Bounds from concavity in the depleted Kondo model on the chain of edge-sharing hexagons at n = 1/4

Spin-½ electrons move on an infinite one-dimensional lattice with sites A, B, C and D in each cell. Each site i of kind B or C also has a localized spin ½, labelled i′. Each cell's bonds, with the far end's cell offset in brackets, are of three types:
  α (legs): A–B, B–A(1), with t = 1
  β (legs): C–D, D–C(1), with t = 1
  γ (rungs): A–C, with t = 0.5
Coordination numbers are 3 for A and C, and 2 for B and D.

  H = −Σ_bonds t T_ij + Σ_sites J_K S_i·S_i′,

with T_ij = Σ_σ (c†_iσ c_jσ + h.c.), n_i = n_i↑ + n_i↓ and S_i the spin at i. Here J_K = 0 on A and D; J_K = −8 on B and C. There are n = 1/4 electrons per site, or 1 per cell, and e is the ground-state energy per site. Let x = −8 be the value of J_K where it is not zero. What do energy bounds at other values of x prove about w = ⟨∂H/∂x⟩ per site, in any ground state at x = −8?

Bounds on e and w are rounded outwards (lower ones down, upper ones up), and a tiny safety margin can shift even round values. Gaps come from the printed numbers.

Here w = 0.25⟨S_i·S_i′ on B⟩ + 0.25⟨S_i·S_i′ on C⟩, averaged over equivalent terms. The ground state at x = −8 is a trial state at any other x, so e(x) ≤ e(−8) + (x + 8)w. A lower bound at a larger x therefore limits w from below, and one at a smaller x from above.

Lower bounds come from Anderson's argument. In a symmetry-averaged state equivalent terms have equal means, so one cell of H − μ Σ n_i has the same mean as any cluster operator h with the same total coefficient for each type of term. That mean is at least the lowest level of h over all particle numbers, or the sum of these if several clusters share h. The coefficients are optimized on the sites A0 B0 C0 (I) and C0 D0 C1 (II), and then on B0 D0 A1 B1 C1, there with T_ij and S_i·S_j allowed on further pairs, in 0.2 s a point. Sites are named by position, so B1 is site B of cell 1. Upper bounds are from matrix-product states of bond dimension up to 56. The gap between the two is given relative to the energy that the upper bound gains over uncorrelated sites, filled at random so as to minimize just the on-site terms.

At x = −8, with sites numbered from 1 as listed, the coefficients on three sites, at μ = −3.48, round to
  h on I = −2 T_12 − 0.5 T_13 − 8 S_2·S_2′ − 4.1 S_3·S_3′ + 3.48 n_1 + 3.48 n_2 + 1.35 n_3.
  h on II = −2(T_12 + T_23)/2 − 3.9(S_1·S_1′ + S_3·S_3′)/2 + 2.13(n_1 + n_3)/2 + 3.48 n_2.
With 0, 1, 2, … electrons the lowest levels are about 0.000, 0.002, 0.39, 2.26, 4.83, 9.89, 16.62 on I; 0.000, 0.002, 0.31, 1.37, 2.89, 6.99, 11.22 on II. The proved minima give e ≥ [−0.0001 − 0.0001 − 3.48]/4 ≥ −0.871. A separate certificate, not shown, has less rounded coefficients, and its own minima over all particle numbers give −0.870.

At x = −16, the coefficients on three sites, at μ = −5.02, round to
  h on I = −2 T_12 − 0.5 T_13 − 16 S_2·S_2′ − 8.07 S_3·S_3′ + 5.02 n_1 + 5.02 n_2 + 2.24 n_3.
  h on II = −2(T_12 + T_23)/2 − 7.93(S_1·S_1′ + S_3·S_3′)/2 + 2.78(n_1 + n_3)/2 + 5.02 n_2.
The levels are about 0.000, −0.003, 0.33, 3.94, 8.35, 14.70, 24.56 on I; 0.000, 0.0003, 0.32, 2.14, 4.48, 9.97, 15.60 on II. The proved minima give e ≥ [−0.0026 − 0.0001 − 5.02]/4 ≥ −1.256.

The table's other lower bounds, including all those on 5 sites, come from separate certificates that are not shown. Unless stated otherwise, what follows uses the better lower bound in each row.
x | lower bound, 3 sites | lower bound, 5 sites | upper bound | uncorrelated sites | gap
−32 | −2.150 | −2.139 | – | – | –
−24 | −1.690 | −1.677 | – | – | –
−16 | −1.256 | −1.240 | −1.185 | −1.000 | 30%
−12 | −1.055 | −1.038 | – | – | –
−8 | −0.870 | −0.853 | −0.783 | −0.500 | 25%
−6 | −0.785 | −0.769 | – | – | –
−4 | −0.706 | −0.692 | −0.619 | −0.250 | 20%
−2 | −0.633 | −0.623 | – | – | –
0 | −0.567 | −0.567 | – | – | –

The chords from x = −8 are:
  to −32: w ≤ (−0.783 + 2.139)/24 ≤ 0.057
  to −24: w ≤ (−0.783 + 1.677)/16 ≤ 0.056
  to −16: w ≤ (−0.783 + 1.240)/8 ≤ 0.058
  to −12: w ≤ (−0.783 + 1.038)/4 ≤ 0.064
  to −6: w ≥ (−0.769 + 0.783)/2 ≥ 0.007
  to −4: w ≥ (−0.692 + 0.783)/4 ≥ 0.022
  to −2: w ≥ (−0.623 + 0.783)/6 ≥ 0.026
  to 0: w ≥ (−0.567 + 0.783)/8 ≥ 0.027
So 0.027 ≤ w ≤ 0.056, from x = 0 and −24. The trial state has 0.045 (uncertified). With three sites the range is 0.027 to 0.057. The short chord to −6 is not the best, and over so small a step the gap 0.07 amounts to 0.035 in w.

At x = −16 the best chords go to −6 and −32: w ≥ (−0.769 + 1.185)/10 ≥ 0.041 and w ≤ (−1.185 + 2.139)/16 ≤ 0.060, against 0.054 in the trial state.
At x = −4 the best chords go to 0 and −16: w ≥ (−0.567 + 0.619)/4 ≥ 0.013 and w ≤ (−0.619 + 1.240)/12 ≤ 0.052, against 0.036 in the trial state.
These two ranges overlap, so they do not prove that w changes at all. Concavity also fills in the table: e(−7) is at least the average of −0.853 and −0.769, so at least −0.811, and at most −0.783 + 1 × (0.056) ≤ −0.727.